Anharmonic zero-point energy of fluorophosphine

In dimensionless normal coordinates q ∈ ℝ⁶, without rotational and Coriolis terms, model fluorophosphine (SMILES FP) by H = Σωᵢ(pᵢ² + qᵢ²)/2 + V₃ + V₄ + 1.5Σqᵢ⁶, with pᵢ = −i∂ᵢ. In cm⁻¹, ω₁ = 2346 (P–H stretch), ω₂ = 2338 (P–H stretch), ω₃ = 1130 (bend), ω₄ = 975 (bend), ω₅ = 921 (bend) and ω₆ = 801 (P–F stretch), and

V₃ = −493q₁²q₂ + 43q₁²q₃ + 187q₁q₄q₅ − 54q₁q₅q₆ − 166q₂³ + 48q₂q₃² + 91q₂q₄² − 62q₂q₄q₆ + 103q₂q₅² + 22q₃q₅² − 12q₄³ − 25(q₄²q₆ + q₅²q₆) − 51q₄q₅² − 47q₆³,
V₄ = 15q₁⁴ + 91q₁²q₂² − 40(q₁²q₃² + q₂²q₅²) − 37q₁²q₄² − 38q₁²q₅² − 1.3q₁²q₆² − 151q₁q₂q₄q₅ + 16q₂⁴ − 31q₂²q₃² − 35q₂²q₄² − 0.81q₃⁴ + 3q₄⁴ + 18q₄²q₅² + 0.94q₄²q₆² + 3.9q₅⁴ + 3.7q₆⁴.

These are the leading terms, rounded, of a fit to B3LYP/def2-TZVPP gradients, and the sextic wall is added by hand. Bound the lowest eigenvalue E. All claims are about this model, not about experiment.

Bounds, including any figure marked "at least", are rounded outwards (lower ones down, upper ones up), and the threshold for t is rounded up. Widths and percentages come from the printed numbers.

The wall is needed. Without it, the potential along q = t(0, 0, 1, 0, 0, 0) is 565t² − 0.81t⁴, negative beyond t = 26.5, so a wave packet moved out there has arbitrarily low energy.

The harmonic ground state has energy 4255.5, plus ¾(15 + 16 − 0.81 + 3 + 3.9 + 3.7) + ¼(91 − 80 − 37 − 38 − 1.3 − 31 − 35 + 18 + 0.94) = 2.5025 from V₄ and 16.875 from the wall. So E ≤ 4274.8775. At second order, V₃'s mean slopes lower this by 374.5²/4676 + 32.5²/2260 + 43.5²/1950 + 95.5²/1602 = 37.12, and its three-quantum states by 15.26 (8.64 from q₁²q₂). The result, 4222.50, is no bound.

For polynomials Wᵢ(q), ‖(∂ᵢ + Wᵢ)ψ‖² ≥ 0 says that pᵢ² ≥ ∂ᵢWᵢ − Wᵢ². So E ≥ L if the potential plus Σωᵢ(∂ᵢWᵢ − Wᵢ²)/2 − L is a sum of squares. A semidefinite program finds W and Gram matrices of sizes 50 and 34, which are then made exact and checked. The slack is the distance from L to the best upper bound, 4224.74, relative to the 50.1 by which the harmonic state lies above that.

terms in Wᵢ | coefficients | L | slack | time
linear | 24 | 2119.0 | 4200% | 1.3 s
linear, and qᵢ², qᵢ³ | 34 | 2965.8 | 2510% | 1.5 s
any quadratic (without qᵢ³) | 92 | 3017.0 | 2410% | 1.1 s
cubic in qᵢ and one other mode | 132 | 4121.4 | 206% | 1.3 s
any cubic | 268 | 4211.7 | 26% | 3.6 s

Ritz's method gives E ≤ 4238.75 with up to 2 quanta (28 states), 4224.94 with up to 4 quanta (210 states), 4224.76 with up to 6 quanta (924 states) and 4224.74 with up to 10 quanta (8008 states).

The last certificate's largest terms are

W₁ ≈ 0.994q₁ − 0.142q₁q₂ + 0.036q₄q₅ − 0.014q₂q₄q₅
W₂ ≈ 0.993q₂ − 0.114 − 0.069q₂² − 0.063q₁²
W₃ ≈ 0.996q₃ + 0.027q₂q₃ − 0.025q₁²q₃ + 0.02
W₄ ≈ 0.992q₄ + 0.052q₁q₅ + 0.05q₂q₄ − 0.038q₁q₂q₅
W₅ ≈ 0.989q₅ + 0.059q₂q₅ + 0.053q₁q₄ − 0.037q₁q₂q₄
W₆ ≈ 1.005q₆ − 0.077 − 0.057q₆² − 0.021q₂q₄

To first order, −493q₁²q₂ calls for 2·(−493)/7030 = −0.14 as the coefficient of q₁q₂ in W₁; the optimum has −0.14. The dual program is a relaxation: it minimizes the energy over moments of q that obey just these inequalities. The next table gives the fall in L when one Wᵢ alone is kept linear, and uncertified moments for linear W / cubic W / the best Ritz state.

mode | loss | ⟨q⟩ | ⟨q²⟩ | ⟨q⁴⟩
1 (2346) | 340 | 0 | 1.336 / 0.522 / 0.515 | 25.49 / 0.76 / 0.80
2 (2338) | 220 | 0.186 / 0.162 / 0.157 | 1.276 / 0.546 / 0.537 | 22.42 / 0.84 / 0.88
3 (1130) | 6.9 | −0.173 / −0.031 / −0.030 | 1.024 / 0.513 / 0.508 | 13.69 / 0.79 / 0.77
4 (975) | 16 | 0.165 / 0.046 / 0.045 | 1.365 / 0.507 / 0.502 | 23.37 / 0.78 / 0.75
5 (921) | 14 | 0 | 1.356 / 0.506 / 0.501 | 25.01 / 0.78 / 0.74
6 (801) | 25 | 0.150 / 0.116 / 0.112 | 0.832 / 0.514 / 0.508 | 4.46 / 0.79 / 0.77

Of the first row's slack, the second row (one-mode terms) removes 40%, and the fourth (those and pairs of modes) 95%. For this model of fluorophosphine, 4211.7 ≤ E ≤ 4224.74, a width of 0.31% of E. The harmonic value 4255.5 is too high by at least 30, and the second-order one is not excluded. With the wall raised from 1.5, the same methods give [4235, 4259] (width 24) at 4.5 and [4304, 4356] (width 52) at 15.

Gaps and ratios use the printed bounds unless stated. Intermediate decimals and uncertified values are each rounded from full precision, but the second-order result uses the printed terms. The final lower bound is the row 'any cubic', and needs its whole certificate, not just the terms printed.